Local energies for two electrons on a graph of eight sites and eight bonds

The bonds ⟨ij⟩ are 1–2, 2–3, 2–4, 3–5, 4–6, 5–7, 6–7, 7–8. An up and a down electron hop with amplitude −t, and have energy U on the same site and V on bonded sites. Enclose the lowest eigenvalue E₀ for
  (a) t = 2 on 1–2, 7–8 and 3 elsewhere; U = −8; V = 1
  (b) t = 1; U = 12; V = −1

Bounds are rounded outwards (lower ones down, upper ones up). Percentages come from the rounded numbers as printed.

(a) Let ψ depend on the particles' sites, in the order named. No off-diagonal element is positive, so by Perron–Frobenius some ground state is nonnegative and has every symmetry. Up to the site permutations (3 4)(5 6) and (1 8)(2 7)(3 5)(4 6), and exchanging the electrons, the amplitudes (with their weights) are ψ₁ on [1,1] (2), ψ₂ on [1,2] (4), ψ₃ on [1,3] (8), ψ₄ on [1,5] (8), ψ₅ on [1,7] (4), ψ₆ on [1,8] (2), ψ₇ on [2,2] (2), ψ₈ on [2,3] (8), ψ₉ on [2,5] (8), ψ₁₀ on [2,7] (2), ψ₁₁ on [3,3] (4), ψ₁₂ on [3,4] (4), ψ₁₃ on [3,5] (4), ψ₁₄ on [3,6] (4). The weight w counts the configurations that share an amplitude. H is symmetric for the squared norm Σ wψ², and ⟨H⟩ = Σ wψ(Hψ)/Σ wψ². On the amplitudes, H acts as
  (Hψ)₁ = −8ψ₁ − 4ψ₂
  (Hψ)₂ = −2ψ₁ + ψ₂ − 6ψ₃ − 2ψ₇
  (Hψ)₃ = −3ψ₂ − 3ψ₄ − 2ψ₈
  (Hψ)₄ = −3ψ₃ − 3ψ₅ − 2ψ₉
  (Hψ)₅ = −6ψ₄ − 2ψ₆ − 2ψ₁₀
  (Hψ)₆ = −4ψ₅
  (Hψ)₇ = −4ψ₂ − 8ψ₇ − 12ψ₈
  (Hψ)₈ = −2ψ₃ − 3ψ₇ + ψ₈ − 3ψ₉ − 3ψ₁₁ − 3ψ₁₂
  (Hψ)₉ = −2ψ₄ − 3ψ₈ − 3ψ₁₀ − 3ψ₁₃ − 3ψ₁₄
  (Hψ)₁₀ = −4ψ₅ − 12ψ₉
  (Hψ)₁₁ = −6ψ₈ − 8ψ₁₁ − 6ψ₁₃
  (Hψ)₁₂ = −6ψ₈ − 6ψ₁₄
  (Hψ)₁₃ = −6ψ₉ − 6ψ₁₁ + ψ₁₃
  (Hψ)₁₄ = −6ψ₉ − 6ψ₁₂
The row sums are −12, −9, −8, −8, −10, −4, −24, −13, −14, −16, −20, −12, −11, −12, so E₀ ≥ −24 (Gershgorin).

For any positive ψ, the lowest level is a weighted average of the entry-by-entry ratios Hψ/ψ, as the overlap of ψ with that nonnegative ground state shows. So the least ratio is a lower bound (Barta), while ⟨H⟩ is an upper bound. ψ = (2, 2, 1, 1, 1, 1, 6, 3, 3, 3, 5, 2, 3, 2) gives Hψ = (−24, −20, −15, −12, −14, −4, −92, −47, −35, −40, −76, −30, −45, −30), with ratios of about −12, −10, −15, −12, −14, −4, −15.33, −15.67, −11.67, −13.33, −15.2, −15, −15, −15. The least gives E₀ ≥ −47/3 ≥ −15.6667, and ⟨H⟩ = (−96 − 160 − 120 − 96 − 56 − 8 − 1104 − 1128 − 840 − 240 − 1520 − 240 − 540 − 240)/(8 + 16 + 8 + 8 + 4 + 2 + 72 + 72 + 72 + 18 + 100 + 16 + 36 + 16) = −1597/112 ≤ −14.2589.

ψ = (3, 4, 3, 2, 2, 1, 18, 9, 6, 6, 15, 6, 8, 5) gives Hψ = (−40, −56, −36, −27, −26, −8, −268, −132, −88, −80, −222, −84, −118, −72), with ratios of about −13.33, −14, −12, −13.5, −13, −8, −14.89, −14.67, −14.67, −13.33, −14.8, −14, −14.75, −14.4. The least gives E₀ ≥ −134/9 ≥ −14.8889, and ⟨H⟩ = (−240 − 896 − 864 − 432 − 208 − 16 − 9648 − 9504 − 4224 − 960 − 13320 − 2016 − 3776 − 1440)/(18 + 64 + 72 + 32 + 16 + 2 + 648 + 648 + 288 + 72 + 900 + 144 + 256 + 100) ≤ −14.5840.

Hence −14.8889 ≤ E₀ ≤ −14.5840, a gap of 4.6% of the trial energy's depth below the best unsymmetrized configuration (at −8). Numerically (uncertified) E₀ ≈ −14.6193, so the lower bound has 88% of the slack.

(b) Now
  (Hψ)₁ = 12ψ₁ − 2ψ₂
  (Hψ)₂ = −ψ₁ − ψ₂ − 2ψ₃ − ψ₇
  (Hψ)₃ = −ψ₂ − ψ₄ − ψ₈
  (Hψ)₄ = −ψ₃ − ψ₅ − ψ₉
  (Hψ)₅ = −2ψ₄ − ψ₆ − ψ₁₀
  (Hψ)₆ = −2ψ₅
  (Hψ)₇ = −2ψ₂ + 12ψ₇ − 4ψ₈
  (Hψ)₈ = −ψ₃ − ψ₇ − ψ₈ − ψ₉ − ψ₁₁ − ψ₁₂
  (Hψ)₉ = −ψ₄ − ψ₈ − ψ₁₀ − ψ₁₃ − ψ₁₄
  (Hψ)₁₀ = −2ψ₅ − 4ψ₉
  (Hψ)₁₁ = −2ψ₈ + 12ψ₁₁ − 2ψ₁₃
  (Hψ)₁₂ = −2ψ₈ − 2ψ₁₄
  (Hψ)₁₃ = −2ψ₉ − 2ψ₁₁ − ψ₁₃
  (Hψ)₁₄ = −2ψ₉ − 2ψ₁₂
The row sums are 10, −5, −3, −3, −4, −2, 6, −6, −5, −6, 8, −4, −5, −4, so E₀ ≥ −6.

ψ = (1, 2, 2, 2, 3, 2, 2, 4, 4, 5, 1, 4, 3, 4) gives Hψ = (8, −9, −8, −9, −11, −6, 4, −17, −18, −22, −2, −16, −13, −16), with ratios of about 8, −4.5, −4, −4.5, −3.67, −3, 2, −4.25, −4.5, −4.4, −2, −4, −4.33, −4. The least gives E₀ ≥ −9/2 = −4.5, and ⟨H⟩ = (16 − 72 − 128 − 144 − 132 − 24 + 16 − 544 − 576 − 220 − 8 − 256 − 156 − 256)/(2 + 16 + 32 + 32 + 36 + 8 + 8 + 128 + 128 + 50 + 4 + 64 + 36 + 64) = −621/152 ≤ −4.0855.

ψ = (1, 6, 7, 8, 10, 5, 4, 13, 15, 19, 3, 13, 11, 13) gives Hψ = (0, −25, −27, −32, −40, −20, −16, −55, −64, −80, −12, −52, −47, −56), with ratios of about 0, −4.17, −3.86, −4, −4, −4, −4, −4.23, −4.27, −4.21, −4, −4, −4.27, −4.31. The least gives E₀ ≥ −56/13 ≥ −4.3077, and ⟨H⟩ = (−600 − 1512 − 2048 − 1600 − 200 − 128 − 5720 − 7680 − 3040 − 144 − 2704 − 2068 − 2912)/(2 + 144 + 392 + 512 + 400 + 50 + 32 + 1352 + 1800 + 722 + 36 + 676 + 484 + 676) ≤ −4.1709.

Hence −4.3077 ≤ E₀ ≤ −4.1709, a gap of 4.3% of the trial energy's depth below the best unsymmetrized configuration (at −1). Numerically E₀ ≈ −4.1774, so the lower bound has 95% of the slack.